Proving the ground-state spin of a ligand-bridged chain of ions of spin 1/2, 3/2 and 1/2, with an extra electron as the hopping varies

The cluster has seven orbitals and 10 electrons, with model parameters in eV:
- ions A and C: orbital d₁ at ε = 0; U = 4
- ligands L and M: orbital p at ε = 0; no interaction
- ion B: orbitals d₁, d₂ and d₃ at ε = −4.8; U = 4, J = 0.8
Each atom has Σ εᵢnᵢ + U Σ nᵢ↑nᵢ↓, plus Kanamori's (U − 5J/2)nᵢnⱼ − 2J Sᵢ·Sⱼ + J(c†ᵢ↑c†ᵢ↓cⱼ↓cⱼ↑ + h.c.) for each pair of its orbitals. The hopping −t Σσ (c†ᵢσ cⱼσ + h.c.) has t = 0.8 for A(d₁)–L(p), B(d₁)–L(p), B(d₁)–M(p) and C(d₁)–M(p).

Let H(λ) be this Hamiltonian with every hopping multiplied by λ. E(S) is the finite model's lowest energy with 10 electrons and total spin S. Which spin is lowest at each point of 0.8 ≤ λ ≤ 2?

Lower bounds are rounded down, intervals where the spin is proved are rounded inwards, and those that contain a crossing outwards. Percentages come from the printed intervals.

Values on a grid prove nothing in between, but each E is a minimum of functions linear in λ, and so is concave. It therefore lies above the chord through any two lower bounds, between their points, and below the straight line ⟨H(λ)⟩ of any one trial state, whose slope is that state's hopping energy per unit λ. The lower bounds below come from verified Cholesky factorizations (the numbers of multiplets are 196 for S = 0 and 35 for S = 2; 0.1 s in all), and the lines from the lowest state at each point, rounded upwards.

λ | E(0) ≥ | line above E(0) | E(2) ≥ | line above E(2) | other spins ≥
0.8 | −5.9585 | −5.2275 − 0.9136λ | −5.9866 | −5.2541 − 0.9155λ | −5.9733
1 | −6.1660 | −5.0023 − 1.1636λ | −6.1872 | −5.1009 − 1.0862λ | −6.1750
1.15 | −6.3550 | −4.795 − 1.3564λ | −6.3587 | −4.9812 − 1.1977λ | −6.3516
1.2 | −6.4244 | −4.7188 − 1.4212λ | −6.4194 | −4.9409 − 1.232λ | −6.4151
1.5 | −6.9089 | −4.2 − 1.8058λ | −6.8169 | −4.7017 − 1.41λ | −6.8490
2 | −7.9566 | −3.2396 − 2.3584λ | −7.5789 | −4.3321 − 1.6233λ | −7.8499

The lines above E(0) from λ = 1.5 and 2 meet at λ ≈ 1.73797, at a height of −7.3384. The nearest rival chord, under the other spins, is at −7.3254 there and clears both ends too, so S = 0 on that whole interval. Between λ = 1.15 and 1.2, the chord under E(0) minus the line −4.9812 − 1.1977λ above E(2) goes from 0.003555 to −0.00596, which gives S = 2 from 1.15 up to 1.168. Between λ = 1.2 and 1.15, the chord under E(2) minus the line −4.7188 − 1.4212λ above E(0) goes from 0.00484 to −0.00552, which gives S = 0 from 1.2 down to 1.177. The points were chosen one at a time, each near the middle of a long stretch that was still open. Using every interval's chords and the lines from its two ends, they decide this much:

point added | proved | share of the range left open
0.8 and 2 | S = 2 on (0.8, 0.82); S = 0 on (1.87, 2) | 88%
1.5 | S = 2 on (0.8, 0.83); S = 0 on (1.4, 2) | 48%
1 | S = 2 on (0.8, 1.04); S = 0 on (1.37, 2) | 28%
1.2 | S = 2 on (0.8, 1.115); S = 0 on (1.182, 2) | 5.6%
1.15 | S = 2 on (0.8, 1.168); S = 0 on (1.177, 2) | 0.75%

The quintet and the singlet cross somewhere in 1.168 ≤ λ ≤ 1.177. At λ = 1.15 their lines' slopes are −1.1977 and −1.3564, so raising λ favours the singlet.